The mixture A₅B₃C in a one-dimensional trap, with Gaussian forces

Five bosons A of mass 3, three bosons B of mass 3 and one particle C of mass 1 move in ℝ, each with p²/2m + ½mx² (ħ = ω = 1). A pair at distance r has V = 0 for AA, V = 0.2 exp(−r²/2.25) for AB, V = 0.2 exp(−r²/2.25) for AC, V = 0.2 exp(−r²/2.25) for BB and V = −0.6 exp(−r²/2.25) for BC. E is the ground-state energy.

Bounds, including those on the pairs' levels, are rounded outwards (lower ones down, upper ones up); a tiny safety margin can shift even round values. The gap and percentages come from the printed numbers.

The total mass is 15 + 9 + 1 = 25. Post's identity makes H − 1/2 a sum of pair terms ½wp² + ½kr² + V, with k = mm′/25 and w = (m + m′)²/(25mm′). Bazley's projection certifies their levels.
pair | number | k | w | √(wk) | first order | level ≥
AA | 10 | 9/25 | 4/25 | 0.2400 | 0.1200 + 0 | 0.1199
AB | 15 | 9/25 | 4/25 | 0.2400 | 0.1200 + 0.1757 | 0.2937
AC | 5 | 3/25 | 16/75 | 0.1600 | 0.0800 + 0.1585 | 0.2312
BB | 3 | 9/25 | 4/25 | 0.2400 | 0.1200 + 0.1757 | 0.2937
BC | 3 | 3/25 | 16/75 | 0.1600 | 0.0800 − 0.4754 | −0.4273
So E ≥ 0.5 + 10 × 0.1199 + 15 × 0.2937 + 5 × 0.2312 + 3 × 0.2937 − 3 × 0.4273 = 6.8597.

The internal kinetic energy of A₅ and B₃ can be reshared, since any normalized mix of pᵢ − P/N, pⱼ − P′/N′ and two species' relative momentum is conjugate to r, with P and P′ their total momenta. A share s from N bosons of total mass M gives like pairs w = 4s/M, and n unlike pairs √w = Σ√(s(N − 1)²/Mn) + √((M + M′)²/25MM′n). A gives 0.697 (was 3/5) to AA, 0.284 (was 9/25) to AB and 0.019 (was 1/25) to AC; B gives 0.509 (was 3/5) to AB, 0.304 (was 9/25) to BB and 0.187 (was 1/25) to BC (0.52 s to optimize).
pair | w, rounded down | √(wk) | first order | level ≥
AA | 0.697 × 4/15 ≥ 0.18586 | 0.25867 | 0.1293 + 0 | 0.1293
AB | [√(0.284 × 16/225) + √(0.509 × 4/135) + √(64/5625)]² ≥ 0.13807 | 0.2229 | 0.1115 + 0.1771 | 0.2866
AC | [√(0.019 × 16/75) + √(256/1875)]² ≥ 0.18763 | 0.15005 | 0.0750 + 0.1603 | 0.2279
BB | 0.304 × 4/9 ≥ 0.13511 | 0.2205 | 0.1103 + 0.1773 | 0.2856
BC | [√(0.187 × 4/27) + √(4/27)]² ≥ 0.30398 | 0.1910 | 0.0955 − 0.4592 | −0.3968
Now E ≥ 0.5 + 10 × 0.1293 + 15 × 0.2866 + 5 × 0.2279 + 3 × 0.2856 − 3 × 0.3968 = 6.8979.

From above take exp(−½Σar²), with a = 0.36 for AA, 0.29 for AB, 0.072 for AC, 0.31 for BB and 0.26 for BC. A pair has ⟨r²⟩ = (1/2)R and ⟨exp(−r²/2.25)⟩ = (1 + R/2.25)^(−1/2), where R is its resistance in a network of conductances a. Modes within A have stiffness 5 × 0.36 + 3 × 0.29 + 1 × 0.072 = 2.742 and within B have stiffness 5 × 0.29 + 3 × 0.31 + 1 × 0.26 = 2.64. Energies are rounded up.
pair | R | (1/4)a(1/m + 1/m′) | (1/4)kR | ⟨V⟩ | all such pairs
AA | 2/2.742 ≈ 0.7294 | 0.06000 | 0.06565 | 0 | 1.25650
AB | (4/5)/2.742 + (2/3)/2.64 + 1/4.5963 ≈ 0.7618 | 0.04834 | 0.06857 | 0.17287 | 4.34670
AC | (4/5)/2.742 + 1/1.0214 ≈ 1.2708 | 0.02400 | 0.03813 | 0.15989 | 1.11010
BB | 2/2.64 ≈ 0.7576 | 0.05167 | 0.06819 | 0.17299 | 0.87855
BC | (2/3)/2.64 + 1/1.1125 ≈ 1.1514 | 0.08667 | 0.03455 | −0.48799 | −1.10031
With the centre of mass, E ≤ 6.9916.

So 6.8979 ≤ E ≤ 6.9916. The gap 0.0937 is 1.7% of the trial state's Σ|⟨V⟩| = 5.38, and resharing closed 29% of Post's. Gaussians of the unrounded widths overshoot the reshared levels by totals of 0.0005 for AA, 0.0022 for AB, 0.0352 for AC, 0.0005 for BB and 0.0281 for BC, leaving 0.0272 for the trial state's extra kinetic energy and rounding. Repulsion wins, as E is above the free 4.5.

Changing only AB gives:
V for AB | A's share to AB | Post | reshared | upper
−0.2 exp(−r²/2.25) | 0.44 | 1.596 | 1.636 | 1.731
0.1 exp(−r²/2.25) | 0.328 | 5.563 | 5.594 | 5.688
0.4 exp(−r²/2.25) | 0.185 | 9.387 | 9.466 | 9.566